Making a bootstrap see the offset charge of a loop of three Josephson junctions

Superconducting islands 1 and 2 and the ground, 0, are joined by the junctions 1–0 (two pairs at a time), 1–2 and 2–0. A junction of the default area, 1, has capacitance C and Josephson energy 0.5, in units of e²/2C. A further capacitance C joins 1–2. H = 4(n − g)ᵀc⁻¹(n − g) + V, where c is the capacitance matrix in units of C, nⱼ = −i ∂/∂φⱼ counts Cooper pairs, with no cut-off, the offset charges are g = (0.2, 0.25), and
  V = −0.5 cos φ₂ − 0.5 cos 2φ₁ − 0.5 cos(φ₁ − φ₂).
Bound the ground energy E₀.

Bounds, including those on the charging energy, ε and the shift, are rounded outwards (lower ones down, upper ones up). Gaps and percentages come from the printed numbers.

Here c = [3, −2; −2, 3], so the charging energy at g = 0 is 2.4n₁² + 3.2n₁n₂ + 2.4n₂². With the offsets it is 2.4n₁² + 3.2n₁n₂ + 2.4n₂² − 1.76n₁ − 1.84n₂ + 0.406. With uⱼ = exp(iφⱼ), n − g has the same commutators as n, so squares alone can't prove more than the ground energy at g = 0. But charges are integers, which makes each of these products P nonnegative:
  n₁(n₁ − 1), n₂(n₂ − 1), (n₁ + n₂)(n₁ + n₂ − 1), (n₁ − n₂)(n₁ − n₂ + 1)

Subtracting
  1.4(n₁ + n₂)(n₁ + n₂ − 1)
leaves the charging energy n₁² + 0.4n₁n₂ + n₂² − 0.36n₁ − 0.44n₂ + 0.406, which is at least 0.3383 for all real n. Its offset can only raise the energy, so E₀ ≥ 0.3383 + min ε, where ε is the local energy of any exp F under n₁² + 0.4n₁n₂ + n₂² + V. Take
  F = 0.36 cos φ₂ + 0.12 cos 2φ₁ + 0.2 cos(φ₁ − φ₂)
  ∂₁F = −0.24 sin 2φ₁ − 0.2 sin(φ₁ − φ₂)
  ∂₂F = −0.36 sin φ₂ + 0.2 sin(φ₁ − φ₂)
  ε = −0.1256 − 0.0576 cos φ₁ − 0.14 cos φ₂ − 0.02 cos 2φ₁ − 0.0384 cos(φ₁ + φ₂) − 0.18 cos(φ₁ − φ₂) + 0.0648 cos 2φ₂ + 0.01728 cos(2φ₁ + φ₂) − 0.01728 cos(2φ₁ − φ₂) + 0.0576 cos(φ₁ − 2φ₂) + 0.0288 cos 4φ₁ + 0.0384 cos(3φ₁ − φ₂) + 0.032 cos(2φ₁ − 2φ₂)
A sum of squares proves ε ≥ −0.45, so E₀ ≥ −0.1117. On the charge states (−1, 1), (0, 0), (0, 1), (1, −1), (1, 0),
  H = [1.926, −0.25, 0, 0, 0; −0.25, 0.406, −0.25, −0.25, 0; 0, −0.25, 0.966, 0, −0.25; 0, −0.25, 0, 2.086, −0.25; 0, 0, −0.25, −0.25, 1.046],
and the vector (0.15, 1, 0.4, 0.16, 0.17) gives E₀ ≤ 0.231.

Level L imposes ⟨O†O⟩ ≥ 0 on products of up to L of V's exponentials, or up to L − 1 and one charge, and ⟨O†PO⟩ ≥ 0 on products of up to L − 1. The duals are checked exactly. The gap is the distance to the best upper bound, relative to the shift E₀(g) − E₀(0) ≈ 0.335.

L | free moments | lower bound without P | with P | gap | seconds
1 | 23 | −0.32 | −0.12 | 0.94 | 0.02
2 | 138 | −0.1423 | 0.1841 | 0.030 | 0.7

A trial state with all |nⱼ| ≤ 15 gives E₀ ≤ 0.1941. At g = 0, the last bound without P and a similar trial state put E₀(0) in [−0.1423, −0.1407], so the shift lies in [0.3248, 0.3364]. At level 2 the heaviest term with P is about 1.3 O†PO, with P = (n₁ + n₂)(n₁ + n₂ − 1) and O ≈ 1 − 0.1u₂⁻¹ + 0.1u₁u₂⁻¹ − 0.1u₁⁻¹u₂, rounded to tenths and without any smaller terms.

kept at level 2 (selected cases) | lower bound | part of the full gain
no P | −0.1423 | 0%
only ⟨P⟩ ≥ 0 | 0.1015 | 74.7%
only single islands' P | −0.0037 | 42.5%
only P = n₁(n₁ − 1) | −0.0994 | 13.1%
only P = n₂(n₂ − 1) | −0.0789 | 19.4%
only P = (n₁ + n₂)(n₁ + n₂ − 1) | 0.1650 | 94.1%
everything | 0.1841 | 100%

The last optimum without P has ⟨n⟩ = g, and its least ⟨P⟩ is ⟨(n₁ + n₂)(n₁ + n₂ − 1)⟩ = −0.22, which no integer charge allows.

As the first offset varies, with the products P shifted to follow it:

g₁ | E₀, from level 2 and a trial state
0 | [−0.0148, −0.0114]
0.4 | [0.229, 0.245]
0.6 | [0.0224, 0.0271]
0.8 | [−0.0772, −0.0736]